A moment hierarchy for Mn₁₂Fe₆ as a ring of 6 linked triangles

Sites 1, 3, 4, 6, 7, 9, 10, 12, 13, 15, 16, 18 are Mn³⁺ (s = 2); sites 2, 5, 8, 11, 14, 17 are Fe³⁺ (s = 5/2). H = Σ J Sᵢ·Sⱼ over 24 bonds (model values, cm⁻¹):
J = 20 on 1–2, 2–3, 4–5, 5–6, 7–8, 8–9, 10–11, 11–12, 13–14, 14–15, 16–17, 17–18
J = 10 on 1–3, 4–6, 7–9, 10–12, 13–15, 16–18
J = 4 on 1–18, 3–4, 6–7, 9–10, 12–13, 15–16
It has 1.1×10¹³ states and 12 site symmetries. Enclose its ground-state energy E₀.

Bounds are rounded outwards (lower ones down, upper ones up). Gaps and percentages come from the printed bounds.

Luttinger–Tisza. As a matrix, J + diag(μ) ⪰ 0 for μ = 18.2 on {1,3,4,6,7,9,10,12,13,15,16,18} and 33.1 on {2,5,8,11,14,17}. Then H + ½Σ μSᵢ² is a sum of squares, and E₀ ≥ −½Σ μ s(s+1) = −½(12×18.2×6 + 6×33.1×8.75) ≥ −1524.1. With s² instead, unentangled states have ⟨H⟩ ≥ −1057.5.

Or split H into solvable pieces and their symmetry images, and add up the minima. S(A) sums the spins on the sites A:
  2 S₁·S(2,18) ≥ −2×2×(9/2 + 1) = −22 [12 images]
  5 S(1,2,3)² ≥ 5×(1/2)×(3/2) = 3.75; likewise S(4,5,6)², S(7,8,9)², S(10,11,12)², S(13,14,15)² and S(16,17,18)²
  8 S₂·S(1,3) ≥ −8×(5/2)×(4 + 1) = −100; likewise S₅·S(4,6), S₈·S(7,9), S₁₁·S(10,12), S₁₄·S(13,15) and S₁₇·S(16,18)
Pairs in several pieces get their full J: 10 + 8 + 2 = 20 on 1–2; 2×2 = 4 on 1–18 (and pairs equivalent by symmetry). Subtract the squares' s(s+1) terms, 60×6 + 30×8.75 = 622.5. So E₀ ≥ −12×22 + 6×3.75 − 6×100 − 622.5 = −1464. Luttinger–Tisza's optimum would make 8 S₂·S(1,3) ≈ −116, below its minimum.

Matrix-product states of spin 0 keeping 10, 30 and 100 multiplets (2 s) certify E₀ ≤ −1345.0, −1345.8 and −1345.8. From below, minimize ⟨H⟩ over moments that obey ⟨O†O⟩ ≥ 0 for O in a growing span of operators, and two commutator conditions that any ground state meets. Quadratics are Sᵢ·Sⱼ, Sᵢ×Sⱼ and the symmetric traceless tensors SᵢᵃSⱼᵇ (also with i = j). Gaps are relative to the best trial energy, −1345.8:
  the identity and the 18 spins, which is Luttinger–Tisza with the best μ (18 moments, <0.1 s): E₀ ≥ −1523.0, gap 13%
  + quadratics on the 24 bonds (149 moments, <0.1 s): E₀ ≥ −1356.7, gap 0.81%
  + quadratics on 48 pairs within distance 2 (355 moments, 0.2 s): E₀ ≥ −1353.6, gap 0.58%
  + quadratics on all 153 pairs (1068 moments, 3 s): E₀ ≥ −1351.0, gap 0.39%
  + ⟨[H, Sᵢ·Sⱼ×Sₖ]⟩ = 0 (1068 moments, 3 s): E₀ ≥ −1350.4, gap 0.34%
  + ⟨[O†, [H, O]]⟩ ≥ 0 (1068 moments, 11 s): E₀ ≥ −1349.9, gap 0.30%
  + Sᵢ(Sⱼ·Sₖ) and Sᵢ·Sⱼ×Sₖ on connected sites (1939 moments, 13 s): E₀ ≥ −1347.2, gap 0.10%
So −74.85 ≤ E₀/18 ≤ −74.76. Entanglement gains at least −1057.5 + 1345.8 = 288.3 cm⁻¹, and the enclosure's width, 1.4, is 0.49% of that.

The quadratics gain 172 in reaching −1351.0. That bound falls to −1359.5 (5% of the gain lost) without Sᵢ·Sⱼ, falls to −1462.3 (65% of the gain lost) without Sᵢ×Sⱼ and barely changes without the tensors.

Uncertified mean ⟨Sᵢ·Sⱼ⟩ in the last relaxation (trial state in brackets), for 96 of the 153 pairs:
  distance 1: −6.13 (−6.14) on 12 pairs like 1–2, 3.67 (3.70) on 6 pairs like 1–3, −3.98 (−3.93) on 6 pairs like 1–18
  distance 2: −2.67 (−2.70) on 12 pairs like 1–4, 3.52 (3.51) on 12 pairs like 1–17
  distance 3: 2.60 (2.67) on 12 pairs like 1–5, −2.08 (−2.18) on 6 pairs like 1–6
  distance 4: 1.79 (1.87) on 12 pairs like 1–7
  distance 5: −1.91 (−2.01) on 12 pairs like 1–8
  distance 6: −1.63 (−1.74) on 6 pairs like 1–10
The pieces' gap of 8.8% arises as the trial state's unrounded correlations give 2 S₁·S(2,18) ≈ −20.1 against −22, 5 S(1,2,3)² ≈ 18 against 3.75 and 8 S₂·S(1,3) ≈ −98.2 against −100.

With ⟨H⟩ at most the trial energy, quadratics and commutators certify that in any ground state ⟨Sᵢ·Sⱼ⟩, averaged over the 6 pairs like 1–3, is in [3.15, 3.83], out of [−6, 4]. Likewise S(S+1) ≤ 3.9, so the total spin is at most 1.